Using the spin of an open shell in a 2-RDM bound: 7 electrons in 6 orbitals of the isocyanato radical with its N–C–O angle at 95°

The isocyanato radical (CNO, SMILES [N]=C=O), with its N–C–O angle set to 95°. It lies in the xy plane. Bond lengths in Å: N–C 1.20. We keep 7 electrons in 6 localized ROHF/cc-pVDZ orbitals of the doublet, and freeze the other 14. Filled in the mean field: 1 = σ(N–C), 2 = sp(N), 3 = sp(C). Half filled: 4 = pz(N) − pz(O). Empty: 5 = π*(N–C), 6 = σ*(N–C).

H = Σ h_pq E_pq + ½ Σ (pq|rs)(E_pq E_rs − δ_qr E_ps), where E_pq = a_p†a_q + b_p†b_q, and a and b annihilate up and down electrons. Our bounds are for this finite model, defined by these rounded integrals, with h_pq = h_qp, (pq|rs) = (qp|rs) = (rs|pq) and all others zero. Repulsion integrals under 10 were replaced by their mean field. All energies are in millihartree.
h11 = −4673, h22 = −3777, h33 = −3024, h44 = −3328, h55 = −3481, h66 = −2816, h12 = −106, h13 = 9, h15 = 19, h16 = −256, h23 = 21, h26 = −82, h35 = 285, h36 = 202, h56 = 44
(11|11) = 907, (11|22) = 533, (11|33) = 491, (11|44) = 559, (11|55) = 608, (11|66) = 737, (22|22) = 794, (22|33) = 320, (22|44) = 536, (22|55) = 612, (22|66) = 486, (33|33) = 585, (33|44) = 351, (33|55) = 404, (33|66) = 518, (44|44) = 547, (44|55) = 522, (44|66) = 494, (55|55) = 628, (55|66) = 544, (66|66) = 687
(12|12) = 16, (13|13) = 34, (14|14) = 54, (15|15) = 45, (16|16) = 149, (24|24) = 63, (25|25) = 85, (26|26) = 29, (35|35) = 80, (36|36) = 43, (45|45) = 23, (46|46) = 21, (56|56) = 33
(11|12) = −34, (11|13) = −25, (11|16) = 70, (11|26) = 44, (11|35) = −58, (11|36) = −58, (11|56) = −11, (22|12) = 19, (22|13) = −19, (22|16) = 117, (22|26) = −57, (22|35) = −115, (22|36) = −40, (33|12) = −22, (33|13) = 13, (33|16) = −59, (33|26) = 41, (33|35) = 84, (44|12) = 13, (44|13) = −24, (44|16) = 85, (44|35) = −70, (44|36) = −28, (55|12) = 15, (55|13) = −23, (55|16) = 103, (55|35) = −90, (55|36) = −35, (66|12) = −31, (66|13) = −17, (66|26) = 40, (66|35) = −10, (66|36) = −25
(12|16) = 23, (12|35) = −15, (13|15) = −23, (13|16) = −22, (13|25) = −22, (13|35) = 19, (13|56) = −24, (14|24) = 35, (14|46) = 27, (15|23) = −12, (15|25) = 38, (15|36) = −12, (15|56) = 31, (16|26) = −27, (16|35) = −72, (16|36) = −19, (23|25) = −25, (24|46) = 17, (25|56) = 24, (26|35) = 15, (35|36) = 22

How cheaply can we narrow the window on the energy E of the lowest doublet, and how much comes from its spin alone? The variational 2-RDM (two-electron reduced density matrix) lower bound, or bootstrap, is a semidefinite program. Its unknowns are the one- and two-body moments (expectation values), and it minimizes ⟨H⟩ under conditions that the true state meets. The moments that it finds, the minimizer, need not be those of any state. They can be taken real, and averaged over spin rotations and the changes of orbitals' signs that leave H unchanged. For an open shell, averaging over rotations makes the program smaller but the bound weaker. We start with the sum rules ⟨N⟩ = 7, ⟨E_pq N⟩ = 7⟨E_pq⟩ and ⟨S²⟩ = ¾, and with ⟨O†O⟩ ≥ 0 for every O that removes two electrons (the P condition), adds two (Q) or moves one (G). Our plan from the start is to take the state with Sz = S in place of the average over rotations. In the first step we compare that with some cheap conditions, and then we set a target for the gap. At each later step we try further conditions, going on to larger ones, up to a limit, if none gains much. We shortlist them by their results, and from that list keep the cheapest that meets the target, or else the cheapest that gains at least half as much as the best.

For orbital 1, say, α1 = a1†a1, β1 = b1†b1, α1′ = 1 − α1, n1 = E11, m1 = 2 − n1, q1 = n1 − 1, S1 is its spin, and z1, s1 and d1 project on zero, single and double occupation. A configuration lists the number of electrons in each orbital. The upper bound comes from a trial state, here the lowest doublet eigenvector, at −15980.44. Its main configurations, with their weights rounded down, are 222100 94.5%, 221110 1.8%, 220120 1.5%, 202120 0.68%, 121111 0.59%, 022102 0.18%. Numbers are computed in floating point unless they are called proved. Proved bounds are rounded outwards. Unproved energies and gains can be off by 1 in their last digit, as we round them so that they add up. Working uses the printed numbers, an expectation value given without working uses the unrounded moments, and a 0 may be a small number rounded.

Step 1. P, Q and G give −15989.47, which leaves a gap of 9.03. We show a few of the moments, rounded, in units of 10⁻⁴. We mostly pick ones that differ a lot from the trial state's, or that a test below depends on.
moment | meaning | trial state | minimizer
d5 | π*(N–C) doubly occupied | 237 | 283
d6 | σ*(N–C) doubly occupied | 29 | 58
s4 | orbital 4 singly occupied | 10000 | 9812
z1 | σ(N–C) empty | 23 | 51
S4·S5 | spin correlation of orbital 4 and π*(N–C) | 29 | 179
S4·S6 | spin correlation of orbital 4 and σ*(N–C) | −8 | −50
E61 | an electron from σ(N–C) to σ*(N–C) | −383 | −422
Against the trial state, the minimizer changes the terms of H that move no electrons by +12.0. Among the others, it saves most on moving an electron from σ(N–C) to σ*(N–C) (−3.9), then a pair from σ(N–C) to σ*(N–C) (−3.9), then an electron from sp(N) to σ*(N–C) (−2.6).

In this step we search separately for inequalities that involve the total spin, and reserve up to two numbered tests for them, even if other kinds of test promise more. To find the other numbered tests, we scan thousands of simple inequalities and equations at the minimizer, and pick a few that it breaks, favouring short ones with a large estimated gain. For contrast, we sometimes add one that it meets.

(1) While σ*(N–C) holds one electron, the other orbitals have spin 0 or 1, to make ½ in all. Then S6·S = ½(S² + S6² − (S − S6)²) is ¾ or −¼. So S6·S ≥ −¼ s6.
⟨S6·S⟩ = ⟨¾ s6 + S1·S6 + S2·S6 + S3·S6 + S4·S6 + S5·S6⟩ = ¾(73) + (−42) + (−21) + 19 + (−50) + (−32) ≈ −71
⟨¼ s6 + S6·S⟩ = ¼(73) + (−71) ≈ −53, which is impossible. The trial state gives 21.7. Mixing in 53/74.7 ≈ 71% of the trial state would repair it, so alone it can close at most that much of the gap.

(2) Let T = S1 + S6, the spin of σ(N–C) and σ*(N–C), and R = S − T. They must couple to spin ½, so T·S = ½(S² + T² − R²) is 0 if T² = 0, and otherwise has these ranges: T² = ¾, −¼ to ¾; T² = 2, −½ to 1. So T² + 3 T·S ≥ 0.
⟨T²⟩ = ⟨¾ s1 + ¾ s6 + 2 S1·S6⟩ = ¾(77) + ¾(73) + 2(−42) = 28.5
⟨T·R⟩ = ⟨S1·S2 + S1·S3 + S1·S4 + S1·S5 + S2·S6 + S3·S6 + S4·S6 + S5·S6⟩ = −4 + (−25) + 16 + 22 + (−21) + 19 + (−50) + (−32) = −75
With T·S = T² + T·R, ⟨T² + 3 T·S⟩ = ⟨4 T² + 3 T·R⟩ = 4(28.5) + 3(−75) = −111, which is impossible. The trial state gives 69. So alone it can close at most 111/180 ≈ 62% of the gap.

(3) W = S3·S5 − 3 S4·S5 vanishes unless π*(N–C) has an unpaired electron. If only orbital 3 has one too, W ≥ −¾, and if only 4 has, W ≥ −¾. If both have, W is −½ in the quartet and ½ ± ½√13 in the doublets. So, rounding down, W ≥ −(11/8) s5.
⟨(11/8) s5 + S3·S5 − 3 S4·S5⟩ = (11/8)(283) + (−190) − 3(179) ≈ −338, which is impossible. The trial state gives 101. So alone it can close at most 338/439 ≈ 77% of the gap.

Erdahl's T2 condition is ⟨O†O + OO†⟩ ≥ 0 for any sum O of products of a creator followed by two annihilators. The three-body terms cancel. Braces limit O to some orbitals. Three sets in braces give the orbitals for each of O's three factors. Doublet or quartet limits O to that spin. We can ask that a few orbitals have a positive reduced density matrix, with only the electron numbers and spins that the other orbitals can complete. Its higher moments are new unknowns, shared with any other condition on those orbitals.
A condition's cost is its number of Lagrange multipliers: one for an equation or inequality, and r(r + 1)/2 for each spin block with r rows, which makes 2034 for P, Q and G. Its least eigenvalue is that of its matrix at the current minimizer, in the moments' units, with a row for each distinct product of operators. Its gain is the rise in the bound when we add it and solve again. A density matrix has a row for each allowed state. Higher moments are chosen to make the least eigenvalue as large as possible, even where kept conditions share them.
Instead of averaging over rotations, we can take the member |ψ⟩ of the multiplet with Sz = S. Its up and down moments are then separate unknowns, the sum rules say that N↑ − 4, N↓ − 3 and S₊ = Σ a_p†b_p annihilate it, and each block has one change in Sz instead of one spin.
To search for good orbitals for a type of condition, we estimate the gains of many choices, solve with up to three of the most promising, and list the best. Other candidates may just take the orbitals of a numbered test. In all we solve with 17 conditions, and list 10.
condition | cost | least eigenvalue | gain
(3) alone | 1 | – | 0.40
(1) alone | 1 | – | 0.37
(2) alone | 1 | – | 0.22
(1) for every choice of orbitals | 6 | – | 0.37
density matrix of {3,4,5} | 104 | −18 | 0.75
doublet T2 on {1,2,6}†{4}{1,2,6} | 171 | −61 | 1.19
T2 on {1,2,6}†{4}{1,2,6} | 216 | −61 | 1.91
quartet T2 on {1,2,4,6} | 300 | −36 | 1.70
density matrix of {1,2,4,6} | 846 | −1.4 | 3.96
P, Q and G for Sz = S | 5772 | – | 5.15
Taking Sz = S gains most in this table, but we put a low cap on the others' cost. Adding all of T1 instead, as defined below, would gain 5.09 at a cost of 2695. As planned, we take Sz = S from now on, and the gap falls to 3.88. We set a target of 0.5.

Step 2. The unit is now 10⁻⁵.
moment | meaning | trial state | minimizer
s4 | orbital 4 singly occupied | 100000 | 99426
m2q4 | holes in sp(N) times excess electrons in orbital 4 | 0 | 851
α4 − β4 | spin density of orbital 4 | 99839 | 99071
α5 − β5 | spin density of π*(N–C) | 459 | 998
E61² | a pair from σ(N–C) to σ*(N–C) | −8837 | −10869

(4) X = β1′ + α4 − α2′ − β6 takes integer values, so X(X − 1) ≥ 0.
⟨½X(X − 1)⟩ = ⟨α2′ + β6 − β1′α2′ + β1′α4 − β1′β6 − α2′α4 + α2′β6 − α4β6⟩ = 1040 + 920 − 146 + 763 − 787 − 1040 + 45 − 877 = −82, which is impossible. The trial state gives 90. So alone it can close at most 82/172 ≈ 48% of the gap.

(5) In a doublet, the spins of orbital 4 and π*(N–C) are correlated equally along every axis, since S4·S5 − 3 S4z S5z has spin 2, which can't couple ½ to ½.
⟨S4·S5 − 3 S4z S5z⟩ = ⟨−½ α4α5 + ½ β4α5 + ½ α4β5 − a4†b5†b4a5 − ½ β4β5⟩ = −½(4234) + ½(531) + ½(3428) − (−180) − ½(349) = −132, which is impossible.

(6) The spin of σ*(N–C) can't pair fully with σ(N–C) and π*(N–C) at once. They have spin j ≤ 1, and its product with a spin ½ is at least −(j + 1)/2. So S6·(S1 + S5) ≥ −s6.
⟨s6 + S1·S6 + S5·S6⟩ = 839 + (−415) + (−281) = 143, so it holds. The trial state gives 273.

T1 is like T2, but for products of three annihilators. Spin-resolved P, Q and G count only the part of O|ψ⟩ whose spin equals its Sz = M ≥ 0. With O′ = [S₊, O] and O″ = [S₊, O′], its squared norm is ⟨O†O⟩ − ⟨O′†O′⟩/(2M + 2) + ⟨O″†O″⟩/(2(2M + 2)(2M + 3)). The quadrupole sum rules say that all two-body operators of spin 2 have zero expectation in a doublet.
We solve with 15 conditions, and list 11.
condition | cost | least eigenvalue | gain
(4) alone | 1 | – | 0.04
(6) for every choice of orbitals | 60 | – | 0.00
T2 on {1,2} | 116 | −0.57 | 0.00
quadrupole sum rules | 120 | – | 0.24
density matrix of {1,2,6} | 218 | – | 0.63
T1 on {1,2,3,6} | 620 | −154 | 0.76
T2 on {1,2,5,6}†{6}{1,2} | 672 | −148 | 0.26
T1 on {6}{1,2,3,5}{1,2,3,5,6} | 744 | −172 | 1.16
spin-resolved Q | 786 | −126 | 0.36
spin-resolved P | 786 | −113 | 0.13
spin-resolved G | 3294 | −160 | 0.65
We keep the density matrix of {1,2,6}, and the gap falls to 3.25.

Step 3. The unit is now 10⁻⁴.
moment | meaning | trial state | minimizer
s4 | orbital 4 singly occupied | 10000 | 9952
m3n6 | holes in sp(C) times electrons in σ*(N–C) | 114 | 184
α4 − β4 | spin density of orbital 4 | 9984 | 9917
α5 − β5 | spin density of π*(N–C) | 46 | 91
E61² | a pair from σ(N–C) to σ*(N–C) | −884 | −1022

(7) This tests the amplitude for moving two electrons from sp(N) and π*(N–C) to sp(C) and σ*(N–C) with the T1 operators u = b1a3b6, v = a1b3b6 and w = b1b2a5, writing (u,v) for ⟨u†v + vu†⟩.
(u,u) = ⟨β1α3β6 + β1′α3′β6′⟩ = ⟨β6 + β1′α3′ − β1′β6 − α3′β6⟩ = 91 + 38 − 77 − 53 = −1, which is already impossible
(v,v) = ⟨α1β3β6 + α1′β3′β6′⟩ = ⟨β6 + α1′β3′ − α1′β6 − β3′β6⟩ = 91 + 29 − 33 − 45 = 42
(w,w) = ⟨β1β2α5 + β1′β2′α5′⟩ = ⟨α5 + β1′β2′ − β1′α5 − β2′α5⟩ = 438 + 8 − 47 − 96 = 303
(u,v) = ⟨−a1†b3†b1a3⟩ = −18
(u,w) = ⟨−a3†b6†b2a5⟩ = −29
(v,w) = 0
For O = 9u + 3v + w, (O,O) = 81(−1) + 9(42) + 303 + 54(−18) + 18(−29) + 6(0) = −894, which is impossible. The trial state gives 547. So alone it can close at most 894/1441 ≈ 62% of the gap.

(8) In a doublet, the spins of σ(N–C) and σ*(N–C) are correlated equally along every axis, since 3 S1z S6z − S1·S6 has spin 2, which can't couple ½ to ½.
⟨3 S1z S6z − S1·S6⟩ = ⟨−½ α1′α6 + ½ β1′α6 + ½ α1′β6 + a1†b6†b1a6 − ½ β1′β6⟩ = −½(56) + ½(39) + ½(33) + 28 − ½(77) = −2.5, which is impossible.

We solve with 15 conditions, and list 11.
condition | cost | least eigenvalue | gain
(7) alone | 1 | – | 0.07
T2 on {1,4} | 116 | −0.77 | 0.00
quadrupole sum rules | 120 | – | 0.32
density matrix of {1,5,6} | 218 | – | 0.32
T2 on {5,6}†{6}{1,2,3,6} | 462 | −10 | 0.15
T1 on {6}{1,2,3}{1,3,5,6} | 594 | −17 | 0.72
T1 on {1,2,3,6} | 620 | −18 | 0.55
T1 on {6}{1,2,3,5}{1,2,3,5,6} | 744 | −18 | 0.86
spin-resolved P | 786 | −11 | 0.15
spin-resolved Q | 786 | −10 | 0.19
spin-resolved G | 3294 | −14 | 0.48
The last addition has raised the gain of the quadrupole sum rules from 0.24 to 0.32. We keep T1 on {6}{1,2,3}{1,3,5,6}, and the gap falls to 2.53.

Step 4.
moment | meaning | trial state | minimizer
s4 | orbital 4 singly occupied | 10000 | 9943
m3n5 | holes in sp(C) times electrons in π*(N–C) | 907 | 977
n5n6 | electrons in π*(N–C) times electrons in σ*(N–C) | 92 | 148
α4 − β4 | spin density of orbital 4 | 9984 | 9911
α5 − β5 | spin density of π*(N–C) | 46 | 87
Against the trial state, the minimizer changes the terms of H that move no electrons by +4.21. Among the others, it saves most on moving a pair from σ(N–C) to σ*(N–C) (−1.55), then an electron from sp(N) to σ*(N–C) (−1.04), then an electron from σ(N–C) to σ*(N–C) (−0.84).

(9) This tests the amplitude for moving two electrons from sp(C) and π*(N–C) to σ(N–C) and σ*(N–C) with the T1 operators u = b3b4b5, v = b1b4b6 and w = b1b4b5.
(u,u) = ⟨β3β4β5 + β3′β4′β5′⟩ = ⟨β3′ − β3′β4 − β3′β5 + β4β5⟩ = 317 − 57 − 280 + 23 = 3
(v,v) = ⟨β1β4β6 + β1′β4′β6′⟩ = ⟨β1′ − β1′β4 − β1′β6 + β4β6⟩ = 82 − 16 − 71 + 19 = 14
(w,w) = ⟨β1β4β5 + β1′β4′β5′⟩ = ⟨β1′ − β1′β4 − β1′β5 + β4β5⟩ = 82 − 16 − 25 + 23 = 64
(u,v) = ⟨b1†b6†b5b3⟩ = 11
(u,w) = ⟨−b3†b1 + b3†b1β4 + b3†b1β5⟩ = −54 + 10 + 32 = −12
(v,w) = ⟨−b6†b5β1′ + b6†b5β4⟩ = −8 + 3 = −5
For O = 8u − 4v + w, (O,O) = 64(3) + 16(14) + 64 − 64(11) + 16(−12) − 8(−5) = −376, which is impossible. The trial state gives 176. So alone it can close at most 376/552 ≈ 68% of the gap.

(10) The spin of π*(N–C) can couple to σ(N–C) only while that holds one electron, and S1·S5 is −¾ in a singlet and ¼ in a triplet. So S1·S5 ≤ ¼ s1.
⟨¼ s1 − S1·S5⟩ = ¼(84) − 16 = 5, so it holds. The trial state gives 10.8.

(11) This tests the amplitude for moving two electrons from sp(C) and π*(N–C) to σ(N–C) and σ*(N–C) with the T2 operators u = b5†a1a6, v = b6†a3a6, w = b5†a2a6 and x = b2†a1a5.
(u,u) = ⟨α1β5′α6 + α1′β5α6′⟩ = ⟨α6 + α1′β5 − α1′α6 − β5α6⟩ = 81 + 29 − 57 − 44 = 9
(v,v) = ⟨α3α6β6′ + α3′α6′β6⟩ = ⟨α6 − α3′α6 + α3′β6 − α6β6⟩ = 81 − 27 + 44 − 39 = 59
(w,w) = ⟨α2β5′α6 + α2′β5α6′⟩ = ⟨α6 + α2′β5 − α2′α6 − β5α6⟩ = 81 + 79 − 20 − 44 = 96
(x,x) = ⟨α1β2′α5 + α1′β2α5′⟩ = ⟨α1′ − α1′β2′ − α1′α5 + β2′α5⟩ = 64 − 9 − 31 + 92 = 116
(u,v) = ⟨−a1†b6†b5a3⟩ = −22
(u,w) = ⟨−a2†a1β5 + a2†a1α6⟩ = −(−5) + 22 = 27
(u,x) = ⟨−a5†b5†b2a6⟩ = 18
(v,w) = ⟨−a2†b6†b5a3⟩ = 10
(v,x) = 0
(w,x) = 0
For O = 7u + 3v − 2w − x, (O,O) = 49(9) + 9(59) + 4(96) + 116 + 42(−22) − 28(27) − 14(18) − 12(10) − 6(0) + 4(0) = −580, which is impossible. The trial state gives 467. So alone it can close at most 580/1047 ≈ 55% of the gap.

We solve with 27 conditions, and list 12. From a long list like this one we also drop some at random, but never the best of all.
condition | cost | least eigenvalue | gain
(10) alone | 1 | – | 0.00
(9) alone | 1 | – | 0.03
(11) alone | 1 | – | 0.05
(9) with any coefficients | 6 | −4.7 | 0.03
(11) with any coefficients | 10 | −9.2 | 0.05
quadrupole sum rules | 120 | – | 0.23
spin-resolved P | 786 | −5.8 | 0.06
spin-resolved Q | 786 | −11 | 0.20
density matrices of {1,4,6}, {1,5,6}, {2,3,5} and {2,3,6} | 872 | – | 0.42
T1 on {1,2,3,5,6} | 2660 | −22 | 1.19
spin-resolved G | 3294 | −15 | 0.40
T2 on {1,2,3,5,6}†{6}{1,2,3,5} | 4080 | −13 | 0.30
We keep T1 on {1,2,3,5,6}, and the gap falls to 1.34.

Step 5. The unit is now 10⁻⁵.
moment | meaning | trial state | minimizer
q4 | excess electrons in orbital 4 | 0 | 319
s4 | orbital 4 singly occupied | 100000 | 99636
α3 − β3 | spin density of sp(C) | −372 | −125
α4 − β4 | spin density of orbital 4 | 99839 | 99363
E61² | a pair from σ(N–C) to σ*(N–C) | −8837 | −9420

(12) In a doublet, the spins of sp(N) and σ*(N–C) are correlated equally along every axis, since 3 S2z S6z − S2·S6 has spin 2, which can't couple ½ to ½.
⟨3 S2z S6z − S2·S6⟩ = ⟨−½ α2′α6 + ½ β2′α6 + ½ α2′β6 + a2†b6†b2a6 − ½ β2′β6⟩ = −½(181) + ½(101) + ½(44) + 66 − ½(125) = −14.5, which is impossible.

T2′ extends T2 by letting each of its two squares add its own single annihilators, on any of the same orbitals, to O.
We solve with 16 conditions, and list 12.
condition | cost | least eigenvalue | gain
quadrupole sum rules | 120 | – | 0.17
density matrix of {1,4,6} | 218 | – | 0.04
T1 on {2,3,4,6} | 620 | −29 | 0.00
spin-resolved P | 786 | −12 | 0.01
spin-resolved Q | 786 | −65 | 0.16
density matrices of {1,4,6}, {1,5,6}, {2,3,5} and {2,3,6} | 872 | – | 0.09
spin-resolved G | 3294 | −76 | 0.22
T1 on {2,4,5,6}{2,4,5,6}{1,3,4,5,6} | 4964 | −49 | 0.05
all of T1 | 8610 | −62 | 0.11
T2′ on {1,2,4,6} | 9912 | −81 | 0.15
T2 on {1,2,3,5,6}†{1,5,6}{1,3,5,6} | 12060 | −60 | 0.17
T2 on {1,2,3,5,6}†{1,2,3,6}{1,2,3,5,6} | 31620 | −106 | 0.77
We keep T2 on {1,2,3,5,6}†{1,2,3,6}{1,2,3,5,6}, and the gap falls to 0.57.

Step 6. The unit is now 10⁻⁴.
moment | meaning | trial state | minimizer
q4 | excess electrons in orbital 4 | 0 | 9
s4 | orbital 4 singly occupied | 10000 | 9991
α4 − β4 | spin density of orbital 4 | 9984 | 9965
α5 − β5 | spin density of π*(N–C) | 46 | 59
E61 | an electron from σ(N–C) to σ*(N–C) | −383 | −388

(13) X = α1′ + α4 + β4 − 1 takes integer values, so X(X − 1) ≥ 0.
⟨½X(X − 1)⟩ = ⟨1 − α1′ − α4 − β4 + α1′α4 + α1′β4 + α4β4⟩ = 10000 − 59 − 9987 − 22 + 54 + 1 + 9 = −4, which is impossible. The trial state gives 0.

The Brillouin conditions are ⟨[H, E_pq]⟩ = 0, which holds in any eigenstate.
We solve with 12 conditions, and list 10.
condition | cost | least eigenvalue | gain
Brillouin conditions | 15 | – | 0.00
density matrix of {1,4} | 26 | – | 0.02
(13) for every choice of orbitals | 30 | – | 0.02
quadrupole sum rules | 120 | – | 0.14
density matrix of {1,4,6} | 218 | – | 0.04
spin-resolved P | 786 | −0.28 | 0.00
spin-resolved Q | 786 | −3.4 | 0.04
spin-resolved G | 3294 | −4.4 | 0.08
all of T1 | 8610 | −3.8 | 0.03
T2 on {1,2,4,6}†{4,5}{1,2,4,6} | 8644 | −4.5 | 0.04
We keep the quadrupole sum rules, and the gap falls to 0.43.

That meets the target. All three spin-resolved conditions and the quadrupole sum rules, in place of our additions, would leave 2.88. Leaving out each addition in turn would lose 0.00, 0.00, 0.04, 0.74 and 0.14. So T1 on {1,2,3,5,6}, the costliest that the target can spare, could now be dropped, which would save 2660 and leave a gap of 0.47. For comparison, P, Q and G for Sz = S would leave 1.37 with all of T1 at a cost of 8610, or 0.04 with all of T2′ at a cost of 109632.

For the conditions that we kept, the Lagrange multipliers write H as a constant plus terms with nonnegative expectation values (a sum-of-squares certificate, too long to print). Rounding them and the trial state, checking in exact arithmetic and rounding the result outwards proves −15980.88 ≤ E ≤ −15980.44.
Evaluating the certificate in the trial state shows where the remaining gap is, rounded so as to add up: 0.01 in P, 0.03 in Q, 0.12 in G, 0.06 in T1 on {1,2,3,5,6} and 0.21 in T2 on {1,2,3,5,6}†{1,2,3,6}{1,2,3,5,6}. The other conditions have under 0.01 each.